Delsarte–Yudin and Cohn–Woo three-point bounds for 35 particles on the sphere S⁷ with the Yukawa repulsion exp(−1.2r)/r

N = 35 classical particles lie on the unit sphere in ℝ⁸, and r is the chord between two. The energy E sums exp(−1.2r)/r over all 595 pairs, and E₀ is its minimum.

Bounds are rounded outwards (lower ones down, upper ones up). The percentages that pairs and triples leave or close come from the printed bounds.

Write exp(−1.2r)/r as f(t), with t = x·y = 1 − r²/2. The zonal polynomials of S⁷ are P₁ = t, P₂ = (8t² − 1)/7, P₃ = (10t³ − 3t)/7, P₄ = (40t⁴ − 20t² + 1)/21, … By the addition theorem, each structure factor S_k = 1 + (2/35) Σ_pairs P_k(t) is a sum of squares. For h = Σ c_k P_k,
E = 612.5 c₀ − 17.5 h(1) + Σ_pairs (f − h) + 17.5 Σ_(k≥1) c_k S_k,
so E₀ ≥ 612.5 c₀ − 17.5 h(1) if h ≤ f and c₁, c₂, … ≥ 0.

Where should h touch f? The uniform moments are ⟨t^j⟩ = 0, 1/8, 0, 3/80, … If S₁ to S_m vanished, a particle's 34 partners would have Σ t^j = 35⟨t^j⟩ − 1 = −1, 27/8, −1, 5/16, … up to j = m. Rule m, the Gauss or Radau quadrature for these sums, puts w partners at each root t of a polynomial. As f's derivatives are nonnegative, its Hermite interpolant there is an h ≤ f. Each has c_k ≥ 0, and proves E₀ ≥ 17.5 Σ w f. The last column is the rule's own 1 + Σ w P_(m+1)(t), which no real configuration can make negative. All entries are calculated from the unrounded t and w.
m | polynomial | t (w) | f(t) | lower bound | S_(m+1)
1 | 34t + 1 | −1/34 (34) | 0.1246 | 74.11 | −3.8
2 | (t + 1)(264t − 19) | −1 (3.22), 0.072 (30.78) | 0.04536, 0.1431 | 79.65 | −3.1
3 | 208t² + 56t − 19 | −0.465 (11.59), 0.196 (22.41) | 0.07487, 0.1723 | 82.729 | 0.50
At m = 4 the rule needs w = −0.81 at t = −1. Rule 3 has S₅ = 2.0, S₆ = 1.3, S₇ = 0.39, S₈ = 0.94, S₉ = 1.2, and nothing negative up to k = 16, so by duality those degrees add nothing.

For an explicit h of degree 3, round the nodes to −0.5, −0.5, 0.2, 0.2 (doubled where h is tangent). Calculated unrounded and shown to 6 decimals, f's divided differences are
order 0: 0.07224, 0.07224, 0.173272, 0.173272
order 1: 0.074129, 0.144331, 0.272675
order 2: 0.100289, 0.183347
order 3: 0.118654
h = 0.07224 + 0.074129(t + 0.5) + 0.100289(t + 0.5)² + 0.118654(t + 0.5)²(t − 0.2)
= 0.128444 + 0.180351t + 0.195213t² + 0.118654t³
= 0.152845 + 0.215947 P₁ + 0.170811 P₂ + 0.083058 P₃.
Here f − h = (t + 0.5)²(t − 0.2)² f⁽⁴⁾(ξ)/24 ≥ 0, h(1) = 0.62266 and E₀ ≥ 82.72.

Could real particles follow rule 3? Call its shells A, B. The polynomials ℓ_a = Σ ℓ_ak P_k that are 1 on shell a and 0 on the others are 0.2966 − 1.5112 P₁, 0.7034 + 1.5112 P₁. Sums of their products would be uniform averages, so a pair in shell c, at t, would carry 35 Σ ℓ_ak ℓ_bk P_k(t)/n_k − ℓ_a(1)δ_bc − ℓ_b(1)δ_ac triangles with the other sides a and b, where n_k = 1, 8 counts harmonics. The table uses the unrounded t and ℓ.
ab on c | Gram determinant | count
AA on A | 0.148 | 0.857
AB on A | 0.613 | 9.738
BB on A | 0.67 | 12.668
AA on B | 0.613 | 5.039
AB on B | 0.67 | 6.555
BB on B | 0.9 | 14.85
The counts aren't all integers. About one particle, each of its B partners would see others at azimuthal cosines −0.524 (×6.555), 0.164 (×14.85), so (from the unrounded values) their structure factors on S⁶ would start 0, 0, 0.18, 0.9, 1.93, 0.95.

For three distinct particles x, y, z let u = x·y, v = x·z, p = y·z − uv and q = (1 − u²)(1 − v²). The zonal polynomials of the azimuths about x become Q₀ = 1, Q₁ = p, Q₂ = (7p² − q)/6, Q₃ = (3p³ − pq)/2, Q₄ = (33p⁴ − 18p²q + q²)/16, Q₅ = (143p⁵ − 110p³q + 15pq²)/48, … Averaged over triples, M_k[i, j] = 33⟨u^i v^j Q_k⟩ + ⟨u^(i+j) (1 − u²)^k⟩ is positive semidefinite, by the same addition theorem, and the Gram determinant requires q ≥ p². A semidefinite program adds this up to total degree D, and interval arithmetic verifies its bound.
D | moments | nearest shells t (w) with w > 0.06, uncertified | lower bound | seconds
6 | 22 | −0.47 (11.6), 0.2 (22.4) | no gain | 0.1
8 | 40 | −0.47 (11.6), 0.2 (22.4) | no gain | 0.4
10 | 66 | −0.47 (11.6), 0.2 (22.4) | no gain | 0.7
12 | 101 | −0.47 (11.6), 0.2 (22.4) | no gain | 1.7

The best of 1000 numerical descents has, numerically, 8 kinds of site, with t from −0.687 to 0.352. Its verified energy gives 82.729 ≤ E₀ ≤ 82.983. Random positions average 96.56, so the correlation energy (the amount that the upper bound saves) is 13.58. Pairs alone leave 1.9% of the correlation energy. Triples close 0% of that at D = 6, 0% at D = 8, 0% at D = 10 and 0% at D = 12, leaving 1.9%.